From D towards DQG, one inequality at a time: TeH, (5e, 4o)

The bond length is set to 1.67 Å. H is the Coulomb Hamiltonian of 5 electrons in the 4 natural orbitals of a ²B₁ CASSCF/def2-SVP (core potential on Te) solution, with 10 inner orbitals (5 a₁, 1 a₂, 2 b₁, 2 b₂) kept full. This finite model is defined by its integrals in double precision, and its lower bounds say nothing about the continuum.

Orbitals (C2v labels; main atomic weights):
1 (b₂): Te 5pπ
2 (a₁): σ; Te 5p 52%, H 1s 46%
3 (b₁): Te 5pπ
4 (a₁): σ*; H 1s 47%, Te 5p 44%

The determinant Φ with occupations |2210⟩ and unpaired spins up lies at −267.5593 hartree. E is H's lowest doublet eigenvalue, in millihartree (mEh) from there, and −E will be called the correlation energy. Starting from the D lower bound, how much does each short violated inequality of type Q or G buy?

Energy bounds are rounded outwards (lower ones down, upper ones up). The gaps and percentages that follow come from the printed numbers, and are rounded up where marked ≤.

⟨H⟩ is linear in the one- and two-electron density matrices (the moments), so its minimum under conditions that every state obeys is a lower bound, here certified in interval arithmetic. The minimizing moments are called the optimum. With annihilators a, occupations n = a†a and their total N, ⟨B†B⟩ ≥ 0 for any linear combination B of monomials aa (D), a†a† (Q) or a†a (G). With S_z = S = 1/2, the sum rules are ⟨X(N↑ − 3)⟩ = ⟨X(N↓ − 2)⟩ = ⟨XS₊⟩ = 0 for X = 1 or a†a.

Full CI (5 ²B₁ functions) gives a state Ψ with the leading weights |2210⟩ 0.980, |2012⟩ 0.018, |2111⟩ 0.0014, |0212⟩ 0.00028 and occupations 1.999, 1.962, 1.000, 0.038. Ψ proves E ≤ −19.2741 and is numerically exact, so a lower bound's gap to that is its own slack. D gives E ≥ −477.5, a gap of 2377% of the correlation energy, and DQG gives E ≥ −19.2742 (≤ 0.00052%, in 0.02 s). Each step below finds a few monomials that expose a violation in the last optimum, imposes the condition on all their combinations (a small block of its matrix), and minimizes again. Progress is given as a share of the way from D to DQG. Moments are uncertified, and those of the D optimum include the occupations 2.500, 2.338, 0.000, 0.162.

Step 1. The optimum violates G on orbitals 1 [Te 5pπ] and 2 [σ]. For B = a†₁↑a₂↓, B†B = (1−n₁↑)n₂↓ = n₂↓ − n₁↑n₂↓ has the rounded mean 0.000 in Ψ, but −1.851 in that optimum. Then E ≥ −453.8, up by 23.7, and 5.2% of the way.

Step 2. The optimum violates G on orbitals 1 [Te 5pπ] and 2 [σ]. For B = a†₂↑a₁↓, B†B = n₁↓(1−n₂↑) = n₁↓ − n₁↓n₂↑ has the mean 0.018 in Ψ, but −1.822 in that optimum. Then E ≥ −429.8, up by 24.0, and 10% of the way.

Step 3. The optimum violates G on orbitals 2 [σ] and 3 [Te 5pπ]. For B = a†₂↑a₃↓, B†B = (1−n₂↑)n₃↓ = n₃↓ − n₂↑n₃↓ has the rounded mean 0.000 in Ψ, but −1.814 in that optimum. Then E ≥ −168.4, up by 261.4, and 67% of the way.

Step 4. The optimum violates G on orbitals 1 [Te 5pπ] and 2 [σ]. Take B₁ = a†₁↑a₂↓ and B₂ = a†₂↑a₁↓.
rounded mean of | Ψ | after step 3
B₁†B₁ = (1−n₁↑)n₂↓ = n₂↓ − n₁↑n₂↓ | 0.000 | 0.000
B₂†B₂ = n₁↓(1−n₂↑) = n₁↓ − n₁↓n₂↑ | 0.018 | 0.000
B₁†B₂ = a†₂↓a₁↑a†₂↑a₁↓ = −a†₂↑a†₂↓a₁↓a₁↑ | −0.002 | 1.365
For B = B₁ − B₂, the last column gives ⟨B†B⟩ = 0.000 + 0.000 − 2×1.365 = −2.730, against 0.022 in Ψ. Then E ≥ −154.0, up by 14.4, and 71% of the way.

Step 5. The optimum violates G on orbitals 1 [Te 5pπ] and 2 [σ]. For B = a†₂↑a₁↑, B†B = n₁↑(1−n₂↑) = n₁↑ − n₁↑n₂↑ has the mean 0.018 in Ψ, but −0.611 in that optimum. Then E ≥ −152.1, up by 1.9, and 71% of the way.

Step 6. The optimum violates G on orbitals 2 [σ] and 4 [σ*]. Take B₁ = a†₂↑a₂↓ and B₂ = a†₂↑a₄↓.
rounded mean of | Ψ | after step 5
B₁†B₁ = (1−n₂↑)n₂↓ = n₂↓ − n₂↑n₂↓ | 0.000 | −0.009
B₂†B₂ = (1−n₂↑)n₄↓ = n₄↓ − n₂↑n₄↓ | 0.018 | −0.031
B₁†B₂ = (1 − n₂↑)a†₂↓a₄↓ | 0.002 | 0.484
The last column's −0.031 for B₂ is already impossible, and the cross term makes it worse. For B = B₁ − B₂, ⟨B†B⟩ = −0.009 − 0.031 − 2×0.484 = −1.008, against 0.014 in Ψ. Then E ≥ −122.8, up by 29.3, and 77% of the way.

Step 7. The optimum violates G on orbitals 2 [σ] and 3 [Te 5pπ]. For B = a†₃↑a₂↓, B†B = n₂↓(1−n₃↑) = n₂↓ − n₂↓n₃↑ has the rounded mean 0.000 in Ψ, but −0.593 in that optimum. Then E ≥ −120.1, up by 2.7, and 78% of the way.

Step 8. The optimum violates G on orbitals 1 [Te 5pπ], 2 [σ] and 4 [σ*]. Take B₁ = a†₄↑a₁↓ and B₂ = a†₂↑a₁↓.
rounded mean of | Ψ | after step 7
B₁†B₁ = n₁↓(1−n₄↑) = n₁↓ − n₁↓n₄↑ | 0.980 | 0.199
B₂†B₂ = n₁↓(1−n₂↑) = n₁↓ − n₁↓n₂↑ | 0.018 | 0.000
B₁†B₂ = −n₁↓a†₂↑a₄↑ | 0.017 | −0.700
In the last column B₂ has a mean square of about zero, which by Cauchy–Schwarz leaves no room for such a cross term. For B = B₁ + B₂, ⟨B†B⟩ = 0.199 + 0.000 − 2×0.700 = −1.201, against 1.032 in Ψ. Then E ≥ −109.1, up by 11.0, and 80% of the way.

Step 9. The optimum violates G on orbitals 2 [σ], 3 [Te 5pπ] and 4 [σ*]. Take B₁ = a†₄↑a₃↓ and B₂ = a†₂↑a₃↓.
rounded mean of | Ψ | after step 8
B₁†B₁ = n₃↓(1−n₄↑) = n₃↓ − n₃↓n₄↑ | 0.000 | 0.260
B₂†B₂ = (1−n₂↑)n₃↓ = n₃↓ − n₂↑n₃↓ | 0.000 | 0.000
B₁†B₂ = −n₃↓a†₂↑a₄↑ | 0.000 | −0.663
In the last column B₂ has a mean square of about zero, which by Cauchy–Schwarz leaves no room for such a cross term. For B = B₁ + B₂, ⟨B†B⟩ = 0.260 + 0.000 − 2×0.663 = −1.066, against 0.000 in Ψ. Then E ≥ −87.0, up by 22.1, and 85% of the way.

Step 10. The optimum violates G on orbital 1 [Te 5pπ]. For B = a†₁↑a₁↓, B†B = (1−n₁↑)n₁↓ = n₁↓ − n₁↑n₁↓ has the rounded mean 0.000 in Ψ, but −0.288 in that optimum. Then E ≥ −85.8, up by 1.2, and 85% of the way.

Some later steps, taken in the same way:
step | type | the block's lowest eigenvalue | E ≥ | of the way | gap over −E
15 | Q | −0.21 | −52.1 | 93% | 170%
20 | Q | −0.091 | −28.7 | 98% | 49%
30 | Q | −0.0016 | −19.8 | 99.9% | 2.7%
40 | Q | −0.00033 | −19.4 | 99.97% | 0.65%

At step 10, withdrawing the block of step 1, 2, 3, 4, 5, 6, 7, 8, 9 or 10 would cost under 0.1, under 0.1, under 0.1, 9.5, under 0.1, 44.7, 7.8, 33.2, 22.9 or 1.2 mEh. After step 40, the whole matrices still have an eigenvalue of −0.00074 in Q and −0.00045 in G.